Two-electron density-matrix bounds for cyclic ozone (O₃), (12e, 9o)

The model geometry is D3h, with these bond lengths in Å: O1–O2, O1–O3, O2–O3 1.40. H is the Coulomb Hamiltonian of 12 electrons in the 9 natural orbitals of a ¹A₁ CASSCF/cc-pVDZ solution, with 6 inner orbitals (4 a₁, 2 b₂) kept full. This finite model is defined by its integrals in double precision, and its lower bounds say nothing about the continuum.

Orbitals (C2v labels; main atomic weights):
1 (b₁): π(O–O); O 2p 99%
2 (a₂): π*(O2–O3); O2/O3 2p 100%
3 (b₁): π*(O1–O2, O1–O3); O1 2p 67%, O2/O3 2p 33%
4 (a₁): σ(O–O); O 2p 97%
5 (a₁): σ(O2–O3); O2/O3 2p 84%, O1 2p 15%
6 (b₂): σ(O1–O2, O1–O3); O1 2p 51%, O2/O3 2p 48%
7 (b₂): σ*(O–O); O 2p 99%
8 (a₁): σ*(O1–O2, O1–O3); O1 2p 44%, O2/O3 2p 40%
9 (b₂): σ*(O2–O3); O2/O3 2p 72%, O2/O3 2s 12%

The determinant Φ with occupations |222222000⟩ lies at −224.2533 hartree. E is H's lowest singlet eigenvalue, in millihartree (mEh) from there, and −E will be called the correlation energy. How closely does each positivity condition bound E, and what does it forbid?

Energy bounds are rounded outwards (lower ones down, upper ones up). The gaps and percentages that follow come from the printed numbers, and are rounded down where marked ≥.

⟨H⟩ is linear in the one- and two-electron density matrices (the moments), so its minimum under conditions that every state obeys is a lower bound, here certified in interval arithmetic. The minimizing moments are called the optimum. With annihilators a, occupations n = a†a and their total N, ⟨B†B⟩ ≥ 0 for any linear combination B of monomials aa (D), a†a† (Q) or a†a (G). For aaa (T1) or a†aa (T2), the three-electron terms cancel in ⟨B†B + BB†⟩ ≥ 0. The moments are spin-invariant, and obey the sum rules ⟨X(N − 12)⟩ = ⟨XS_z⟩ = 0 for X = 1 or a†a. So the 12 electrons form 21 singlet and 45 triplet pairs, and the 6 holes 6 and 9. The 492 distinct moments fill blocks of these sizes.
operators | A₁ | A₂ | B₁ | B₂
D, Q, spin 0 | 16 | 9 | 9 | 11
D, Q, spin 1 | 7 | 9 | 9 | 11
G, spin 0 | 23 | 18 | 18 | 22
G, spin 1 | 23 | 18 | 18 | 22
T1, spin 1/2 | 62 | 58 | 58 | 62
T1, spin 3/2 | 19 | 25 | 21 | 19
T2, spin 1/2 | 189 | 175 | 176 | 189
T2, spin 3/2 | 81 | 83 | 79 | 81

H couples Φ by V = 158 mEh to a function with occupations |222211110⟩ that lies Δ = 1077 above it, so those two alone reach about Δ/2 − √(V² + Δ²/4) = −23. Full CI (666 ¹A₁ functions) gives a state Ψ with the leading weights |222222000⟩ 0.890, |222211110⟩ 0.013, |222220200⟩ 0.011, |222202200⟩ 0.011, |222121110⟩ 0.011, |222112101⟩ 0.011 and occupations 1.999, 1.996, 1.996, 1.942, 1.919, 1.919, 0.100, 0.065, 0.065. Ψ proves E ≤ −182.98 and is numerically exact, so a lower bound's gap to that is its own slack. Among cheaper upper bounds, CISD (55 functions) gives −171.6, CISDT (199 functions) gives −172.7 and CISDTQ (458 functions) gives −182.77.

In the ladder, Pauli caps each spin orbital at one electron. An eigenvalue is the least value of a condition's mean square over B with coefficients of norm 1, and the last column has those below −10⁻⁵ of the next two conditions, at each optimum.
conditions | E ≥ | gap | gap over −E | seconds | eigenvalues
D | −9353 | 9170.02 | 5011% | 0.2 | Q −2.2, G −11
D+Pauli | −8808 | 8625.02 | 4714% | 0.3 | Q −1.0, G −7.4
DQ | −1424 | 1241.02 | 678% | 0.3 | G −1.2, T1 −0.37
DG | −237.4 | 54.42 | 30% | 0.5 | Q −0.15, T1 −0.10
DQG | −199.64 | 16.66 | 9.1% | 0.6 | T1 −0.013, T2 −0.020
DQG+T1 | −194.37 | 11.39 | 6.2% | 1.4 | T2 −0.0071
DQG+T2 | −185.18 | 2.20 | 1.2% | 8.8 | –
DQG+T1+T2 | −185.18 | 2.20 | 1.2% | 9.8 | –

D alone lets orbital 4 [σ(O–O)] hold 3.70 electrons, and Pauli closes 5.9% of the D gap.

The D+Pauli optimum violates Q, for example on orbital 4 [σ(O–O)]. For B = a†₄↑a†₄↓, B†B = (1−n₄↑)(1−n₄↓) = 1 − n₄↑ − n₄↓ + n₄↑n₄↓ has the mean 0.010 in Ψ, but −1.000 in that optimum. In all, Q closes 86% of the D+Pauli gap. Imposing this inequality alone gives E ≥ −8794, or 0.2% of the gain from Q.

The DQ optimum violates G, for example on orbitals 2 [π*(O2–O3)], 3 [π*(O1–O2, O1–O3)], 8 [σ*(O1–O2, O1–O3)] and 9 [σ*(O2–O3)]. Take B₁ = a†₉↓a₈↓ and B₂ = a†₂↑a₃↑.
rounded mean of | Ψ | DQ
B₁†B₁ = n₈↓(1−n₉↓) = n₈↓ − n₈↓n₉↓ | 0.030 | 0.256
B₂†B₂ = (1−n₂↑)n₃↑ = n₃↑ − n₂↑n₃↑ | 0.002 | −0.032
B₁†B₂ = a†₈↓a₉↓a†₂↑a₃↑ = a†₂↑a†₈↓a₉↓a₃↑ | 0.000 | 0.319
The last column's −0.032 for B₂ is already impossible, and the cross term makes it worse. For B = B₁ − B₂, ⟨B†B⟩ = 0.256 − 0.032 − 2×0.319 = −0.414, against 0.032 in Ψ. In all, G closes 99% of the DQ gap. Imposing this 2×2 block alone gives E ≥ −1421, or 0.2% of the gain from G. All of G on these 4 orbitals gives E ≥ −1380, or 3.6% of that gain.

The DG optimum violates Q, for example on orbitals 2 [π*(O2–O3)] and 3 [π*(O1–O2, O1–O3)]. Take B₁ = a†₂↑a†₂↓ and B₂ = a†₃↑a†₃↓.
rounded mean of | Ψ | DG
B₁†B₁ = (1−n₂↑)(1−n₂↓) = 1 − n₂↑ − n₂↓ + n₂↑n₂↓ | 0.001 | 0.002
B₂†B₂ = (1−n₃↑)(1−n₃↓) = 1 − n₃↑ − n₃↓ + n₃↑n₃↓ | 0.001 | 0.002
B₁†B₂ = a₂↓a₂↑a†₃↑a†₃↓ = a†₃↑a†₃↓a₂↓a₂↑ | 0.001 | −0.055
In the last column the cross term's size exceeds the Cauchy–Schwarz limit √(0.002×0.002) = 0.002. For B = B₁ + B₂, ⟨B†B⟩ = 0.002 + 0.002 − 2×0.055 = −0.106, against 0.004 in Ψ. In all, Q closes 69% of the DG gap. Imposing this 2×2 block alone gives E ≥ −235.9, or 4.0% of the gain from Q. All of Q on these 2 orbitals gives E ≥ −232.0, or 14% of that gain.

The DQG optimum violates T1, for example on orbitals 4 [σ(O–O)], 8 [σ*(O1–O2, O1–O3)] and 9 [σ*(O2–O3)]. For B = a₉↑a₈↑a₄↑ (braces are anticommutators), {B†, B} = n₄↑n₈↑n₉↑ + (1−n₄↑)(1−n₈↑)(1−n₉↑) = 1 − n₄↑ − n₈↑ − n₉↑ + n₄↑n₈↑ + n₄↑n₉↑ + n₈↑n₉↑ has the mean 0.002 in Ψ, but −0.004 in that optimum. In all, T1 closes 32% of the DQG gap. Imposing this inequality alone gives E ≥ −199.42, or 4.2% of the gain from T1. All of T1 on these 3 orbitals gives E ≥ −199.42, or 4.2% of that gain.

The DQG optimum violates T2, for example on orbitals 4 [σ(O–O)], 5 [σ(O2–O3)], 6 [σ(O1–O2, O1–O3)], 7 [σ*(O–O)], 8 [σ*(O1–O2, O1–O3)] and 9 [σ*(O2–O3)]. Take B₁ = a†₇↑a₉↑a₈↑, B₂ = a†₆↑a₉↑a₄↑ and B₃ = a†₅↑a₈↑a₄↑.
rounded mean of | Ψ | DQG
{B₁†, B₁} = (1−n₇↑)n₈↑n₉↑ + n₇↑(1−n₈↑)(1−n₉↑) = n₇↑ − n₇↑n₈↑ − n₇↑n₉↑ + n₈↑n₉↑ | 0.045 | 0.052
{B₂†, B₂} = n₄↑(1−n₆↑)n₉↑ + (1−n₄↑)n₆↑(1−n₉↑) | 0.021 | 0.011
{B₃†, B₃} = n₄↑(1−n₅↑)n₈↑ + (1−n₄↑)n₅↑(1−n₈↑) | 0.021 | 0.011
{B₁†, B₂} = [n₉↑ + (1−n₉↑)]a†₆↑a†₈↑a₇↑a₄↑ = a†₆↑a†₈↑a₇↑a₄↑ | −0.015 | −0.016
{B₁†, B₃} = −[n₈↑ + (1−n₈↑)]a†₅↑a†₉↑a₇↑a₄↑ = −a†₅↑a†₉↑a₇↑a₄↑ | −0.015 | −0.016
{B₂†, B₃} = −[n₄↑ + (1−n₄↑)]a†₅↑a†₉↑a₈↑a₆↑ = −a†₅↑a†₉↑a₈↑a₆↑ | −0.007 | −0.008
For B = B₁ + 2B₂ + 2B₃, the last column gives ⟨B†B + BB†⟩ = 0.052 + 4×0.011 + 4×0.011 − 4×0.016 − 4×0.016 − 8×0.008 = −0.052, against 0.037 in Ψ. In all, T2 closes 87% of the DQG gap. Imposing this 3×3 block alone gives E ≥ −199.36, or 1.9% of the gain from T2. All of T2 on these 6 orbitals gives E ≥ −192.11, or 52% of that gain.

The DQG+T1 optimum violates T2, for example on orbitals 2 [π*(O2–O3)], 3 [π*(O1–O2, O1–O3)] and 9 [σ*(O2–O3)]. Take B₁ = a†₃↓a₉↓a₂↑ and B₂ = a†₃↑a₉↑a₂↑.
rounded mean of | Ψ | DQG+T1
{B₁†, B₁} = n₂↑(1−n₃↓)n₉↓ + (1−n₂↑)n₃↓(1−n₉↓) = n₃↓ − n₂↑n₃↓ + n₂↑n₉↓ − n₃↓n₉↓ | 0.0009 | 0.0000
{B₂†, B₂} = n₂↑(1−n₃↑)n₉↑ + (1−n₂↑)n₃↑(1−n₉↑) | 0.0011 | −0.0003
{B₁†, B₂} = −[n₂↑ + (1−n₂↑)]a†₃↑a†₉↓a₉↑a₃↓ = −a†₃↑a†₉↓a₉↑a₃↓ | −0.0001 | −0.0012
The last column's −0.0003 for B₂ is already impossible, and the cross term makes it worse. For B = B₁ + B₂, ⟨B†B + BB†⟩ = 0.0000 − 0.0003 − 2×0.0012 = −0.0027, against 0.0018 in Ψ. In all, T2 closes 81% of the DQG+T1 gap. Imposing this 2×2 block alone gives E ≥ −194.35, or 0.2% of the gain from T2. All of T2 on these 3 orbitals gives E ≥ −194.34, or 0.3% of that gain.

The optima's moments, here and above, are uncertified. In this selection, n with no arrow counts both spins, and S is an orbital's spin.
rounded mean of | Ψ | DQG+T1+T2 | DQG+T1 | DQG | DQ
n₁ | 1.999 | 1.999 | 1.996 | 1.998 | 1.751
n₂, n₃ | 1.996 | 1.996 | 1.987 | 1.991 | 1.264
n₄ | 1.942 | 1.939 | 1.940 | 1.937 | 1.878
n₅, n₆ | 1.919 | 1.917 | 1.911 | 1.906 | 1.817
n₇ | 0.100 | 0.102 | 0.122 | 0.126 | 0.736
n₈, n₉ | 0.065 | 0.067 | 0.073 | 0.073 | 0.737
a†₇↑a†₇↓a₅↓a₅↑ | −0.104 | −0.105 | −0.120 | −0.126 | −0.086
a†₈↑a†₈↓a₄↓a₄↑ | −0.067 | −0.069 | −0.081 | −0.106 | −0.058
a†₉↑a†₉↓a₅↓a₅↑ | −0.046 | −0.046 | −0.038 | −0.038 | −0.049
S₇·S₈ | −0.014 | −0.014 | −0.014 | −0.011 | 0.074
S₄·S₅ | −0.009 | −0.010 | −0.009 | −0.001 | −0.037

So −185.18 ≤ E ≤ −182.98. CISD provably holds at least 171.6/199.64 ≥ 85.9% of the correlation energy by DQG, and 171.6/185.18 ≥ 92.6% by DQG+T1+T2.